A parabolic quantum dot with Dresselhaus coupling in a magnetic field

An electron in the continuum plane has H = ½π² + 1.125r² + 1.25(σ_xπ_x − σ_yπ_y) − 0.25σ_z, with π = p + 2(−y, x) for a field B = 4, Pauli matrices σ and ħ = m = e = 1. Enclose E, the second level with J = L_z − σ_z/2 = −1/2.

Bounds, including intermediate ones, are rounded outwards (lower ones down, upper ones up). Relative gaps and percentages come from the printed numbers.

The Fock–Darwin frequencies are Ω = √(2.25 + 4) = 2.5 and Ω ± B/2 = 4.5 and 0.5. With n₊ and n₋ circular quanta, L_z = n₊ − n₋ and the energy is 2.5 + 4.5n₊ + ½n₋ − 0.25σ_z. The coupling raises n₊ while turning ↓ to ↑, with the squared element (1.25·4.5)²(n₊ + 1)/2.5 = (405/32)(n₊ + 1), and raises n₋ while turning ↑ to ↓, with (5/32)(n₋ + 1). The sector is a chain with energies aᵢ and bonds bᵢ from i to i + 1:
i | n₊, n₋, spin | aᵢ | bᵢ²
0 | 0, 0, ↑ | 2.25 | 5/32
1 | 0, 1, ↓ | 3.25 | 405/32
2 | 1, 1, ↑ | 7.25 | 0.3125
3 | 1, 2, ↓ | 8.25 | 25.3125
4 | 2, 2, ↑ | 12.25 | 0.46875
5 | 2, 3, ↓ | 13.25 | 37.96875
6 | 3, 3, ↑ | 17.25 | 0.625
7 | 3, 4, ↓ | 18.25 | 50.625

Cutting the chain gives upper bounds. For lower bounds, Cauchy–Schwarz trades each bond b of the tail for shifts −w and −b²/w of its two sites. If the tail then stays above ε, there are at most as many levels below ε as negative pivots dᵢ = aᵢ − ε − bᵢ²/dᵢ₊₁.

Keep 3 sites, with w alternating between 0.097 and 2.6 from b₂ on. Site 3 becomes 8.25 − 2.6 − 0.3125/0.097 ≥ 2.4283, and site 4 becomes 12.25 − 0.097 − 25.3125/2.6 ≥ 2.4174. Every two sites these rise by 3.4 and 0.13. At ε = 2.3407:
  d₂ = 4.9093 − 0.097 ≈ 4.8123
  d₁ = 0.9093 − (405/32)/4.8123 ≈ −1.7207
  d₀ = −0.0907 + (5/32)/1.7207 ≈ 0.00011
With one negative pivot, E ≥ 2.3407. The plain cut at ε = 2.3435 has
  d₂ = 4.9065
  d₁ = 0.9065 − (405/32)/4.907 ≈ −1.673
  d₀ = −0.0935 + (5/32)/1.673 ≈ −0.00010
With two negative pivots, E ≤ 2.3435.

Keep 6 sites, with w alternating between 2.6 and 0.047 from b₅ on. Site 6 becomes 17.25 − 0.047 − 37.96875/2.6 ≥ 2.5996346, and site 7 becomes 18.25 − 2.6 − 0.625/0.047 ≥ 2.3521276. Every two sites these rise by 0.13 and 1.7. At ε = 2.3408907:
  d₅ = 10.9091093 − 2.6 ≈ 8.30911
  d₄ = 9.9091093 − 0.46875/8.30911 ≈ 9.8526953
  d₃ = 5.9091093 − 25.3125/9.8526953 ≈ 3.34001534
  d₂ = 4.9091093 − 0.3125/3.34001534 ≈ 4.81554686
  d₁ = 0.9091093 − (405/32)/4.81554686 ≈ −1.71909688
  d₀ = −0.0908907 + (5/32)/1.71909688 ≈ 0.000000047
With one negative pivot, E ≥ 2.3408907. The plain cut at ε = 2.3408934 has
  d₅ = 10.9091066
  d₄ = 9.9091066 − 0.46875/10.9091 ≈ 9.8661379
  d₃ = 5.9091066 − 25.3125/9.8661379 ≈ 3.34351303
  d₂ = 4.9091066 − 0.3125/3.34351303 ≈ 4.815642032
  d₁ = 0.9091066 − (405/32)/4.815642032 ≈ −1.71904763
  d₀ = −0.0908934 + (5/32)/1.71904763 ≈ −0.000000049
With two negative pivots, E ≤ 2.3408934.

In exact arithmetic, with gaps relative to the oscillator energy 2.5:
sites | first w | lower | upper | relative gap | seconds
2 | 2.7 | 2.3 | 3.4 | 0.44 | 0.04
3 | 0.097 | 2.3407 | 2.3435 | 0.0011 | 0.04
4 | 2.6 | 2.3408 | 2.3420 | 4.8e-4 | 0.04
5 | 0.057 | 2.340890 | 2.340902 | 4.8e-6 | 0.04
6 | 2.6 | 2.3408907 | 2.3408934 | 1.1e-6 | 0.04
8 | 2.6 | 2.3408908031 | 2.3408908050 | 7.6e-10 | 0.05

The eigenstate's weights on sites 0 to 5 are about 0.9236, 0.0488, 0.0266, 7.5e-4, 1.9e-4 and 1.3e-6 (uncertified). They give ⟨σ_z⟩ ≈ 0.901. Second-order perturbation theory from site 1 gives 3.25 + (5/32)/1 − (405/32)/4 ≈ 0.242, which is below the best lower bound by 84% of 2.5.

The lowest level at six values of J:
J | without the coupling | lower | upper
3/2 | 7.25 | 3.82668 | 3.82669
1/2 | 2.75 | 0.66046 | 0.66047
−1/2 | 2.25 | 1.05508 | 1.05509
−3/2 | 2.75 | 1.46354 | 1.46355
−5/2 | 3.25 | 1.88141 | 1.88142
−7/2 | 3.75 | 2.30623 | 2.30624
Of these, J = 1/2 is the lowest.